Ring puckering of cyclobutanone

Let x measure the puckering of the four-membered ring in cyclobutanone (SMILES O=C1CCC1), as mass-weighted distance from planarity along a relaxed path, in units of 2 √u Å. In cm⁻¹, on the whole line,

H = −4.21 d²/dx² + V, V = −387.5x² + 341.7x⁴.

V was fitted to MP2/def2-TZVP energies for |x| ≤ 1.0 (rms error 0.5 cm⁻¹); the rounded numbers define H. Bound the lowest even and odd levels, E₀ and E₁, and their difference δ. All claims are about this model, not about experiment.

Bounds, including derived ones and any figure marked "at most", are rounded outwards (lower ones down, upper ones up). Widths, ratios and the percentage come from the printed numbers.

V has minima of −109.86 at x = ±0.753, with harmonic quantum 114.2. A tangent to V as a function of x² is an oscillator that lies under it:

V ≈ −111.8 + 3.4048x² + 341.7(x² − 0.572)².

Dropping the last term gives E₀ ≥ −108.1, from −111.80 + √(4.21·3.4048). That falls short of the best upper bound below by 97% of the zero-point energy, 50.97. The tangent at x² = 0.605 gives E₁ ≥ −93.8, from −125.07 + 3√(4.21·25.957).

Bazley and Fox keep part of what was dropped: R² ≥ RPR for any projector P. For that take

V = −1107.108 + 842.62x² + 341.7(x² − 1.8)².

Its oscillator has states |n⟩ at −1107.108 + 59.5603(2n + 1), and R = x² − 1.8 has ⟨n|R|n⟩ = 0.03534(2n + 1) − 1.8 and ⟨n + 2|R|n⟩ = 0.03534√((n + 1)(n + 2)). The rest of V is 341.7R². With P on the first N states of a given parity, only finitely many levels move. For N = 1, R|0⟩ = −1.765|0⟩ + 0.04998|2⟩, so the even block is

[16.51, −30.14; −30.14, −808.45],

with lowest eigenvalue at least −809.6; the first unmoved even level is −571.1. The smaller of the two bounds E₀, and is still below the tangent bound. Upper ends in the table are Ritz values in the same N + 1 states.

N | E₀ | E₁ | δ | width/final δ | time
1 | [−810, −13] | [−692, −6] | [−679, 804] | 460 | 8 ms
2 | [−573, −35] | [−456, −37] | [−421, 536] | 300 | 9 ms
4 | [−116, −57] | [−58.0, −55.3] | [−1, 61] | 19 | 9 ms
6 | [−58.980, −58.883] | [−55.690, −55.643] | [3.19, 3.34] | 0.046 | 9 ms
8 | [−58.88643, −58.88629] | [−55.64640, −55.64616] | [3.23989, 3.24027] | 0.00012 | 9 ms
10 | [−58.88630163, −58.88630063] | [−55.6461846, −55.6461831] | [3.2401160, 3.2401186] | 8.0×10⁻⁷ | 10 ms

The two brackets separate at N = 6. At N = 4 the lower bound on E₀ is off by at most 58 and the upper one by at most 1.9. The last row also gives E₂ in [13.744525, 13.744536] and E₃ in [50.491657, 50.491665]. Since E₀ < V(0) = 0, the ground state of cyclobutanone dips at planarity; the higher eigenvalues of the last row's matrices show that exactly 2 levels lie below the barrier. The splitting is 97.136 to 97.137 GHz. E₃ − E₂ is 11 times δ. The semiclassical estimate 114.2·exp(−2.165)/√(eπ) = 4.48, with the barrier integral at the harmonic level, is 1.38 times δ.

With the same V and other masses, and R chosen afresh for each:

change | kinetic coefficient | N | E₀ | δ | lower end/3.2401160
D for H throughout | 2.88 | 10 | [−66.1356, −66.1355] | [1.0744, 1.0745] | 0.332
T for H throughout | 2.22 | 10 | [−70.8431, −70.8430] | [0.43935, 0.43937] | 0.136

Gaps and ratios use the printed bounds unless stated. Intermediate decimals and uncertified values are each rounded from full precision. The final bounds are the row N = 10, and the worked block is the row N = 1.